Testing eleven moments of four fermion modes

The c are fermion operators, and n = c†c. Does any state have these means?
  (a) ⟨n₁⟩ = 0.45, ⟨n₃⟩ = 0.7, ⟨n₁n₂⟩ = 0.05, ⟨n₁n₃⟩ = 0.2, ⟨n₁n₄⟩ = 0.2, ⟨n₂n₃⟩ = 0.05, ⟨n₃n₄⟩ = 0.45, ⟨c†₁c₃⟩ = −0.25, ⟨n₂c†₁c₃⟩ = 0.05, ⟨n₄c†₁c₃⟩ = −0.3, ⟨c†₁c†₂c₄c₃⟩ = −0.15
  (b) ⟨n₁⟩ = 0.6, ⟨n₃⟩ = 0.15, ⟨n₁n₂⟩ = 0.4, ⟨n₁n₃⟩ = 0.15, ⟨n₁n₄⟩ = 0.35, ⟨n₂n₃⟩ = 0.05, ⟨n₃n₄⟩ = 0.05, ⟨c†₁c₃⟩ = −0.25, ⟨n₂c†₁c₃⟩ = 0.1, ⟨n₄c†₁c₃⟩ = −0.15, ⟨c†₁c†₂c₄c₃⟩ = −0.1
  (c) ⟨n₁⟩ = 0.7, ⟨n₃⟩ = 0.75, ⟨n₁n₂⟩ = 0.15, ⟨n₁n₃⟩ = 0.45, ⟨n₁n₄⟩ = 0.2, ⟨n₂n₃⟩ = 0.15, ⟨n₃n₄⟩ = 0.45, ⟨c†₁c₃⟩ = 0.25, ⟨n₂c†₁c₃⟩ = 0.35, ⟨n₄c†₁c₃⟩ = 0.1, ⟨c†₁c†₂c₄c₃⟩ = −0.35
  (d) ⟨n₁⟩ = 0.9, ⟨n₃⟩ = 0.4, ⟨n₁n₂⟩ = 0.9, ⟨n₁n₃⟩ = 0.25, ⟨n₁n₄⟩ = 0.15, ⟨n₂n₃⟩ = 0.3, ⟨n₃n₄⟩ = 0.05, ⟨c†₁c₃⟩ = −0.45, ⟨n₂c†₁c₃⟩ = 0.4, ⟨n₄c†₁c₃⟩ = −0.05, ⟨c†₁c†₂c₄c₃⟩ = −0.2

(a) For A = x₁·c†₁c₄c₃ + x₂·c†₃c₂c₁ + x₃·n₃c₂ + x₄·n₃c₄ with real x, every state has ⟨A†A + AA†⟩ = xᵀMx ≥ 0 (the T2 condition). Here Mᵢⱼ is the real part of ⟨Oᵢ†Oⱼ + OⱼOᵢ†⟩, for the operators O in A. The given means are real, so the adjoint of each operator has the same mean:
  M₁₁ = ⟨n₁⟩ − ⟨n₁n₃⟩ − ⟨n₁n₄⟩ + ⟨n₃n₄⟩; M₁₂ = 0; M₁₃ = ⟨c†₁c†₂c₄c₃⟩; M₁₄ = −⟨c†₁c₃⟩ + ⟨n₄c†₁c₃⟩
  M₂₂ = ⟨n₃⟩ + ⟨n₁n₂⟩ − ⟨n₁n₃⟩ − ⟨n₂n₃⟩; M₂₃ = −⟨n₂c†₁c₃⟩; M₂₄ = −⟨c†₁c†₂c₄c₃⟩
  M₃₃ = ⟨n₃⟩; M₃₄ = 0
  M₄₄ = ⟨n₃⟩
With the given numbers, M = [[0.5, 0, −0.15, −0.05], [0, 0.5, −0.05, 0.15], [−0.15, −0.05, 0.7, 0], [−0.05, 0.15, 0, 0.7]]. No principal 2 × 2 minor is negative. Completing squares,
  20xᵀMx = (1/10)(10x₁ − 3x₃ − x₄)² + (1/10)(10x₂ − x₃ + 3x₄)² + 13x₃² + 13x₄².

No square has a negative coefficient, which proves nothing by itself. But the means are those of −|1100⟩ − 2|1010⟩ − 2|1001⟩ + |0110⟩ + |0101⟩ + 3|0011⟩ (created in the order of the modes), of squared norm 20.

(b) With the given numbers, M = [[0.15, 0, −0.1, 0.1], [0, 0.35, −0.1, 0.1], [−0.1, −0.1, 0.15, 0], [0.1, 0.1, 0, 0.15]]. Completing squares,
  20xᵀMx = (1/3)(3x₁ − 2x₃ + 2x₄)² + (1/15)(−6x₂ + 5x₃ + 4x₄)² + (3/5)(6x₂ + x₄)² − 17x₂².

The squared forms are independent, so a negative coefficient makes xᵀMx negative for some x, and no state has these means. For example, A = 2n₃c₂ − 2n₃c₄ + 2c†₁c₄c₃ + c†₃c₂c₁ demands 4⟨n₁⟩ + 9⟨n₃⟩ + 8⟨c†₁c₃⟩ + ⟨n₁n₂⟩ − 5⟨n₁n₃⟩ − 4⟨n₁n₄⟩ − ⟨n₂n₃⟩ + 4⟨n₃n₄⟩ − 4⟨n₂c†₁c₃⟩ − 8⟨n₄c†₁c₃⟩ + 12⟨c†₁c†₂c₄c₃⟩ ≥ 0, but 4·0.6 + 9·0.15 + 8·(−0.25) + 0.4 − 5·0.15 − 4·0.35 − 0.05 + 4·0.05 − 4·0.1 − 8·(−0.15) + 12·(−0.1) = −0.25.

(c) With the given numbers, M = [[0.5, 0, −0.35, −0.15], [0, 0.3, −0.35, 0.35], [−0.35, −0.35, 0.75, 0], [−0.15, 0.35, 0, 0.75]]. Completing squares,
  20xᵀMx = (1/6)(6x₂ − 7x₃ + 7x₄)² + (1/10)(10x₁ − 7x₃ − 3x₄)² + (1/435)(29x₃ + 91x₄)² − (380/29)x₄².

No state has these means: A = n₃c₂ − n₃c₄ + 2c†₃c₂c₁ demands 6⟨n₃⟩ + 4⟨n₁n₂⟩ − 4⟨n₁n₃⟩ − 4⟨n₂n₃⟩ − 4⟨n₂c†₁c₃⟩ + 4⟨c†₁c†₂c₄c₃⟩ ≥ 0, but 6·0.75 + 4·0.15 − 4·0.45 − 4·0.15 − 4·0.35 + 4·(−0.35) = −0.1.

(d) With the given numbers, M = [[0.55, 0, −0.2, 0.4], [0, 0.75, −0.4, 0.2], [−0.2, −0.4, 0.4, 0], [0.4, 0.2, 0, 0.4]]. Completing squares,
  20xᵀMx = 2(−x₁ − 2x₂ + 2x₃)² + 2(2x₁ + x₂ + 2x₄)² + (x₁ − 8x₂)² − 59x₂².

No state has these means: A = n₃c₂ − n₃c₄ + c†₁c₄c₃ + c†₃c₂c₁ demands ⟨n₁⟩ + 3⟨n₃⟩ + 2⟨c†₁c₃⟩ + ⟨n₁n₂⟩ − 2⟨n₁n₃⟩ − ⟨n₁n₄⟩ − ⟨n₂n₃⟩ + ⟨n₃n₄⟩ − 2⟨n₂c†₁c₃⟩ − 2⟨n₄c†₁c₃⟩ + 4⟨c†₁c†₂c₄c₃⟩ ≥ 0, but 0.9 + 3·0.4 + 2·(−0.45) + 0.9 − 2·0.25 − 0.15 − 0.3 + 0.05 − 2·0.4 − 2·(−0.05) + 4·(−0.2) = −0.3.